Effective mass along ∇x from the ground state's density, in a square lattice with plane group p4mm

In the infinite continuum, H = −∇² + (∇²√ρ)/√ρ has ground state √ρ, where

ρ = 1 − 0.4 C₁ − 0.5 C₂ + 0.2 C₃ + 0.3 C₄
C₁ = cos x + cos y
C₂ = cos x cos y
C₃ = cos 2x + cos 2y
C₄ = cos 2x cos y + cos x cos 2y

For small k along ∇x the lowest band is φ|k|². Bound φ = m/m*, which is also a mean-field condensate's superfluid fraction at this density.

Bounds are rounded outwards (lower ones down, upper ones up). Percentages come from the printed numbers.

For periodic u, the state √ρ exp(iκ(x + u)) has energy κ²J, where J = ⟨ρ|∇(x + u)|²⟩ is a mean over the cell. The best u is exact to order κ², so φ = min J. Subdividing the cell proves 0.12 ≤ ρ ≤ 1.91, so φ ≥ 0.12. By Cauchy–Schwarz, any conserved current also gives a lower bound. A uniform one gives φ ≥ 1/⟨1/ρ⟩ ≥ 0.56, and straight streamlines (Leggett) the mean of each line's harmonic mean, φ ≥ 0.79. At fixed x, ρ averages to 1 − 0.4 cos x + 0.2 cos 2x, so the best u(x) gives the harmonic mean of that, φ ≤ 0.92.

Any u has a residual r = ∇·ρ∇(x + u), and correcting it would lower J by exactly ⟨r (−∇·ρ∇)⁻¹ r⟩. Replacing ρ there by its extremes puts the minimum between J − R/0.12 and J − R/1.91, where R = ⟨r (−∇²)⁻¹ r⟩. These 15 waves are needed, with −∇²f = tf:

wave | t | mean square
f₁ = sin x | 1 | 1/2
f₂ = sin x cos y | 2 | 1/4
f₃ = sin 2x | 4 | 1/2
f₄ = sin 2x cos y | 5 | 1/4
f₅ = sin x cos 2y | 5 | 1/4
f₆ = sin 2x cos 2y | 8 | 1/4
f₇ = sin 3x | 9 | 1/2
f₈ = sin 3x cos y | 10 | 1/4
f₉ = sin x cos 3y | 10 | 1/4
f₁₀ = sin 3x cos 2y | 13 | 1/4
f₁₁ = sin 2x cos 3y | 13 | 1/4
f₁₂ = sin 4x | 16 | 1/2
f₁₃ = sin 4x cos y | 17 | 1/4
f₁₄ = sin 3x cos 3y | 18 | 1/4
f₁₅ = sin 4x cos 2y | 20 | 1/4

∇x·∇C₁ = −f₁, ∇x·∇C₂ = −f₂, ∇x·∇C₃ = −2 f₃ and ∇x·∇C₄ = −2 f₄ − f₅. So u = 0 has r = 0.4 f₁ + 0.5 f₂ − 0.4 f₃ − 0.6 f₄ − 0.3 f₅ and R = 0.4²×(1/2)/1 + 0.5²×(1/4)/2 + 0.4²×(1/2)/4 + 0.6²×(1/4)/5 + 0.3²×(1/4)/5 ≈ 0.15375, giving −0.29 ≤ φ ≤ 0.92, which gains nothing from below. Next vary u in f₁, f₂, f₃ and f₄.

−∇·(C₁∇f₁) = f₂ + f₃
−∇·(C₂∇f₁) = f₄
−∇·(C₃∇f₁) = (1/2) f₁ + f₅ + (3/2) f₇
−∇·(C₄∇f₁) = (1/2) f₂ + f₆ + (3/2) f₈
−∇·(C₁∇f₂) = (1/2) f₁ + (3/2) f₄ + (3/2) f₅
−∇·(C₂∇f₂) = (1/2) f₃ + f₆
−∇·(C₃∇f₂) = 2 f₈ + 2 f₉
−∇·(C₄∇f₂) = (1/4) f₁ + (1/4) f₄ − (1/4) f₅ + (3/4) f₇ + (5/4) f₁₀ + (5/4) f₁₁
−∇·(C₁∇f₃) = f₁ + 4 f₄ + 3 f₇
−∇·(C₂∇f₃) = f₂ + 3 f₈
−∇·(C₃∇f₃) = 4 f₆ + 4 f₁₂
−∇·(C₄∇f₃) = f₅ + 3 f₁₀ + 4 f₁₃
−∇·(C₁∇f₄) = (3/2) f₂ + 2 f₃ + 3 f₆ + (7/2) f₈
−∇·(C₂∇f₄) = (1/2) f₁ + f₅ + (3/2) f₇ + 2 f₁₀
−∇·(C₃∇f₄) = (3/2) f₄ + (7/2) f₁₁ + (9/2) f₁₃
−∇·(C₄∇f₄) = (1/4) f₂ + (5/4) f₈ + (5/4) f₉ + 2 f₁₂ + (9/4) f₁₄ + (5/2) f₁₅

With coefficients c₁, c₂, c₃ and c₄, J = 1 − 0.4 c₁ − 0.25 c₂ + 0.4 c₃ + 0.3 c₄ + 0.55 c₁² − 0.125 c₁c₂ − 0.4 c₁c₃ − 0.25 c₁c₄ + 0.5 c₂² − 0.25 c₂c₃ − 0.2625 c₂c₄ + 2 c₃² − 0.8 c₃c₄ + 1.325 c₄². Near its minimum, u = 0.35 f₁ + 0.26 f₂ − 0.06 f₃ − 0.07 f₄ has J ≈ 0.87334 and
r = 0.006 f₁ + 0.00075 f₂ − 0.011 f₃ − 0.0135 f₄ − 0.2115 f₅ − 0.011 f₆ − 0.288 f₇ − 0.42325 f₈ − 0.07775 f₉ − 0.1135 f₁₀ − 0.0485 f₁₁ + 0.09 f₁₂ + 0.135 f₁₃ + 0.04725 f₁₄ + 0.0525 f₁₅.
Then R ≈ 0.0124 (its largest parts being 37% from f₇, 36% from f₈ and 18% from f₅), so 0.770 ≤ φ ≤ 0.867. The best u has the symmetry of ∇x·∇ρ, and all such waves up to a cutoff give:

symmetrized waves in u | J ≤ | φ ≥ | φ ≤ | width/(1 − φ) | time
5 with t ≤ 5 | 0.871 | 0.778 | 0.865 | 58% | 5 ms
11 with t ≤ 13 | 0.854 | 0.838 | 0.853 | 10% | 0.8 ms
25 with t ≤ 32 | 0.8509 | 0.8463 | 0.8506 | 2.9% | 0.8 ms
56 with t ≤ 72 | 0.84997 | 0.84969 | 0.84995 | 0.17% | 1 ms
124 with t ≤ 157 | 0.849893 | 0.849879 | 0.849892 | 0.0087% | 6 ms
273 with t ≤ 346 | 0.84988904 | 0.84988893 | 0.84988903 | 6.7×10⁻⁵% | 8 ms

So 1.17662419 ≤ m*/m ≤ 1.17662434. Second order in ρ − 1 gives 1 − 0.15375, which is provably too low, by about 2.4% of 1 − φ.

Changing the modulation gives:

ρ | second order | certified φ
1 − 0.2 C₁ − 0.25 C₂ + 0.1 C₃ + 0.15 C₄ | 0.962 | [0.963, 0.964]
1 + 0.2 C₁ + 0.25 C₂ − 0.1 C₃ − 0.15 C₄ | 0.962 | [0.955, 0.956]
1 − 0.5 C₂ + 0.2 C₃ + 0.3 C₄ | 0.926 | [0.925, 0.926]
1 − 0.4 C₁ + 0.2 C₃ + 0.3 C₄ | 0.878 | [0.873, 0.874]
1 − 0.4 C₁ − 0.5 C₂ + 0.3 C₄ | 0.866 | [0.860, 0.861]
1 − 0.4 C₁ − 0.5 C₂ + 0.2 C₃ | 0.869 | [0.856, 0.857]